Density-matrix bounds for iminoborane (HBNH) as the B–N bond stretches, (8e, 8o)

The model geometry is linear, with these bond lengths in Å: B–N 1.24; B–H1 1.18; N–H2 1.00. From there B–N is set to r = 1.1, 1.24, 1.5, 1.8 and 2.1 Å, the pieces moving rigidly. At each point H is the Coulomb Hamiltonian of 8 electrons in the 8 natural orbitals of a ¹A₁ CASSCF/cc-pVDZ solution, with 3 inner orbitals (3 a₁) kept full. This finite model is defined by its integrals in double precision, and its lower bounds say nothing about the continuum.

Orbitals at 1.24 Å (C2v labels; main atomic weights):
1 (a₁): σ(B–N); N 2s 54%, B 2p 22%
2 (a₁): σ(N–H2); N 2p 57%, H2 1s 32%
3 (b₁), 4 (b₂): π(B–N); N 2p 70%, B 2p 30%
5 (b₁), 6 (b₂): π*(B–N); B 2p 60%, N 2p 27%, non-valence 13%
7 (a₁): σ*(N–H2); H2 1s 50%, N 2s 28%
8 (a₁): σ*(B–N); B 2s 36%, N 2p 24%, B 2p 15%

E(r) is H's lowest singlet eigenvalue, in millihartree (mEh) from −80.298 hartree. The correlation energy will mean its depth below the restricted Hartree–Fock solution of H that is reached from Φ, the closed-shell determinant of these orbitals with most weight in that state. How do the lower bounds hold up along this path, and do MP2 or coupled cluster fall below them?

Energy bounds are rounded outwards (lower ones down, upper ones up), and MP2, CCSD and CCSD(T) energies towards E. The bounds' gaps, and the percentages that follow, come from the printed numbers.

⟨H⟩ is linear in the one- and two-electron density matrices (the moments), so its minimum under conditions that every state obeys is a lower bound, here certified in interval arithmetic. The minimizing moments are called the optimum. With annihilators a, occupations n = a†a and their total N, ⟨B†B⟩ ≥ 0 for any linear combination B of monomials aa (D), a†a† (Q) or a†a (G). For aaa (T1) or a†aa (T2), the three-electron terms cancel in ⟨B†B + BB†⟩ ≥ 0. The moments are spin-invariant, and obey the sum rules ⟨X(N − 8)⟩ = ⟨XS_z⟩ = 0 for X = 1 or a†a.

Full CI gives the trial state Ψ (¹A₁), which is numerically exact, so the gaps below are the lower bounds' own slack.
r | natural occupations | weight of Φ | correlation energy | E ≤
1.1 Å | 1.99 1.98 1.97 1.97 0.03 0.03 0.02 0.01 | 0.95 | 117 | −82.047
1.24 Å | 1.98 1.98 1.96 1.96 0.04 0.04 0.02 0.02 | 0.94 | 130 | −129.873
1.5 Å | 1.98 1.97 1.93 1.93 0.07 0.07 0.03 0.02 | 0.91 | 156 | −68.015
1.8 Å | 1.98 1.94 1.88 1.88 0.11 0.11 0.06 0.02 | 0.86 | 192 | 62.14
2.1 Å | 1.98 1.90 1.80 1.80 0.19 0.19 0.11 0.02 | 0.77 | 232 | 176.64

Lower bounds, with each gap as a share of the correlation energy:
r | DQ | DQG | DQG+T1 | DQG+T1+T2
1.1 Å | −788 (603%) | −93.19 (9.5%) | −85.63 (3.1%) | −82.478 (0.37%)
1.24 Å | −923 (610%) | −143.00 (10%) | −134.44 (3.5%) | −130.487 (0.47%)
1.5 Å | −1048 (628%) | −85.27 (11%) | −75.15 (4.6%) | −69.209 (0.77%)
1.8 Å | −1307 (713%) | 39.2 (12%) | 50.29 (6.2%) | 59.51 (1.4%)
2.1 Å | −1431 (693%) | 146.8 (13%) | 158.21 (7.9%) | 171.17 (2.4%)
mean seconds | 0.2 | 0.3 | 0.6 | 3.4

Next is the DQG optimum, uncertified. An eigenvalue is the least value of a condition's mean square over B with coefficients of norm 1 (– if above −10⁻⁵).
r | DQG gap | largest difference from Ψ's occupations | T1 eigenvalue | T2 eigenvalue | gap closed by T1
1.1 Å | 11.143 | 0.0040 | −0.0055 | −0.0079 | 68%
1.24 Å | 13.127 | 0.0054 | −0.0065 | −0.0099 | 65%
1.5 Å | 17.255 | 0.0097 | −0.0088 | −0.014 | 59%
1.8 Å | 22.94 | 0.019 | −0.012 | −0.018 | 48%
2.1 Å | 29.84 | 0.036 | −0.018 | −0.025 | 38%

At 1.24 Å, Ψ has the leading weights |22220000⟩ 0.940, |22111100⟩ 0.013, |22022000⟩ 0.0092 (digits are occupations of that point's natural orbitals, in order). The DQG optimum violates T1, for example on orbitals 1 [σ(B–N)], 2 [σ(N–H2)], 7 [σ*(N–H2)] and 8 [σ*(B–N)]. Take B₁ = a₈↑a₇↓a₁↑ and B₂ = a₈↑a₇↓a₂↑ (braces are anticommutators).
rounded mean of | Ψ | DQG
{B₁†, B₁} = n₁↑n₇↓n₈↑ + (1−n₁↑)(1−n₇↓)(1−n₈↑) = 1 − n₁↑ − n₇↓ − n₈↑ + n₁↑n₇↓ + n₁↑n₈↑ + n₇↓n₈↑ | 0.0044 | 0.0030
{B₂†, B₂} = n₂↑n₇↓n₈↑ + (1−n₂↑)(1−n₇↓)(1−n₈↑) | 0.0019 | −0.0004
{B₁†, B₂} = [n₇↓n₈↑ − (1−n₇↓)(1−n₈↑)]a†₁↑a₂↑ = −(1 − n₇↓ − n₈↑)a†₁↑a₂↑ | −0.0016 | −0.0026
The last column's −0.0004 for B₂ is already impossible, and the cross term makes it worse. For B = B₁ + B₂, ⟨B†B + BB†⟩ = 0.0030 − 0.0004 − 2×0.0026 = −0.0026, against 0.0031 in Ψ. Alone, this 2×2 block gives E ≥ −142.79, closing 1.6% of the gap.

That optimum also violates T2, for example on orbitals 1 [σ(B–N)], 2 [σ(N–H2)] and 8 [σ*(B–N)]. Take B₁ = a†₂↓a₈↑a₁↑ and B₂ = a†₂↓a₈↑a₂↑.
rounded mean of | Ψ | DQG
{B₁†, B₁} = n₁↑(1−n₂↓)n₈↑ + (1−n₁↑)n₂↓(1−n₈↑) = n₂↓ − n₁↑n₂↓ + n₁↑n₈↑ − n₂↓n₈↑ | 0.0056 | 0.0045
{B₂†, B₂} = n₂↑(1−n₂↓)n₈↑ + (1−n₂↑)n₂↓(1−n₈↑) | 0.0019 | −0.0001
{B₁†, B₂} = [(1−n₂↓)n₈↑ − n₂↓(1−n₈↑)]a†₁↑a₂↑ = −(n₂↓ − n₈↑)a†₁↑a₂↑ | −0.0021 | −0.0028
The last column's −0.0001 for B₂ is already impossible, and the cross term makes it worse. For B = B₁ + 2B₂, ⟨B†B + BB†⟩ = 0.0045 − 4×0.0001 − 4×0.0028 = −0.0071, against 0.0048 in Ψ. Alone, this 2×2 block gives E ≥ −142.85, closing 1.1% of the gap.

At 2.1 Å, where the DQG gap is largest in mEh, Ψ has the leading weights |22220000⟩ 0.767, |22200200⟩ 0.043, |22022000⟩ 0.043. The DQG optimum violates T1, for example on orbitals 2 [σ(B–N)], 3 [π(B–N)] and 7 [σ*(B–N)]. Take B₁ = a₃↓a₃↑a₂↑ and B₂ = a₇↓a₇↑a₂↑.
rounded mean of | Ψ | DQG
{B₁†, B₁} = n₂↑n₃↑n₃↓ + (1−n₂↑)(1−n₃↑)(1−n₃↓) = 1 − n₂↑ − n₃↑ − n₃↓ + n₂↑n₃↑ + n₂↑n₃↓ + n₃↑n₃↓ | 0.839 | 0.810
{B₂†, B₂} = n₂↑n₇↑n₇↓ + (1−n₂↑)(1−n₇↑)(1−n₇↓) | 0.007 | 0.000
{B₁†, B₂} = [n₂↑ + (1−n₂↑)]a†₃↑a†₃↓a₇↓a₇↑ = a†₃↑a†₃↓a₇↓a₇↑ | −0.044 | −0.069
In the last column B₂ has a mean square of about zero, which by Cauchy–Schwarz leaves no room for such a cross term. For B = B₁ + 8B₂, ⟨B†B + BB†⟩ = 0.810 + 64×0.000 − 16×0.069 = −0.294, against 0.583 in Ψ. Alone, this 2×2 block gives E ≥ 147.0, closing 0.7% of the gap.

That optimum also violates T2, for example on orbitals 2 [σ(B–N)], 3, 4 [π(B–N)], 6 [π*(B–N)] and 7 [σ*(B–N)]. Take B₁ = a†₇↓a₃↑a₂↑, B₂ = a†₃↓a₆↑a₄↑ and B₃ = a†₃↓a₇↑a₂↑, with {B₁†, B₂} = 0.
rounded mean of | Ψ | DQG
{B₁†, B₁} = n₂↑n₃↑(1−n₇↓) + (1−n₂↑)(1−n₃↑)n₇↓ = n₇↓ + n₂↑n₃↑ − n₂↑n₇↓ − n₃↑n₇↓ | 0.8497 | 0.8317
{B₂†, B₂} = (1−n₃↓)n₄↑n₆↑ + n₃↓(1−n₄↑)(1−n₆↑) | 0.0077 | 0.0099
{B₃†, B₃} = n₂↑(1−n₃↓)n₇↑ + (1−n₂↑)n₃↓(1−n₇↑) | 0.0090 | 0.0050
{B₁†, B₃} = −[n₂↑ + (1−n₂↑)]a†₃↑a†₃↓a₇↓a₇↑ = −a†₃↑a†₃↓a₇↓a₇↑ | 0.0444 | 0.0693
{B₂†, B₃} = [(1−n₃↓) + n₃↓]a†₄↑a†₆↑a₇↑a₂↑ = a†₄↑a†₆↑a₇↑a₂↑ | −0.0041 | −0.0065
For B = B₁ − 4B₂ − 8B₃, the last column gives ⟨B†B + BB†⟩ = 0.8317 + 16×0.0099 + 64×0.0050 − 16×0.0693 − 64×0.0065 = −0.2147, against 0.5761 in Ψ. Alone, this 3×3 block gains next to nothing.

MP2, CCSD (iterated from the CISD amplitudes) and CCSD(T) are floating-point values for the same H, on the restricted Hartree–Fock solution that Φ relaxes to. A value below a lower bound is marked with the first rung that shows it. Unmarked values lie above E.
r | HOMO–LUMO gap (hartree) | MP2 | CCSD | CCSD(T)
1.1 Å | 1.05 | −75.2 | −81.27 | −81.38
1.24 Å | 0.92 | −124.4 | −128.70 | −128.89
1.5 Å | 0.72 | −67.878 | −65.3 | −66.11
1.8 Å | 0.53 | 50.9 < DQG+T1+T2 | 69.8 | 65.5
2.1 Å | 0.37 | 192.3 | 192.9 | 177.31
MP2 is below this H's exact energy at 1.8 Å, by at least 59.51 − 50.9 = 8.61 mEh (4.5% of the correlation energy).

One point's lower bound and another's upper bound enclose E(2.1 Å) − E(1.24 Å), which the trial energies put at 306.513.
conditions | at least | at most | width over that
DQG | 146.8 − (−129.873) = 276.673 | 176.64 − (−143.00) = 319.64 | 14%
DQG+T1 | 158.21 − (−129.873) = 288.083 | 176.64 − (−134.44) = 311.08 | 7.5%
DQG+T1+T2 | 171.17 − (−129.873) = 301.043 | 176.64 − (−130.487) = 307.127 | 2.0%
DQG proves that 1.24 Å is the lowest of these points in this orbital space, whereas DQ cannot rule out 1.1 Å, 1.5 Å, 1.8 Å or 2.1 Å.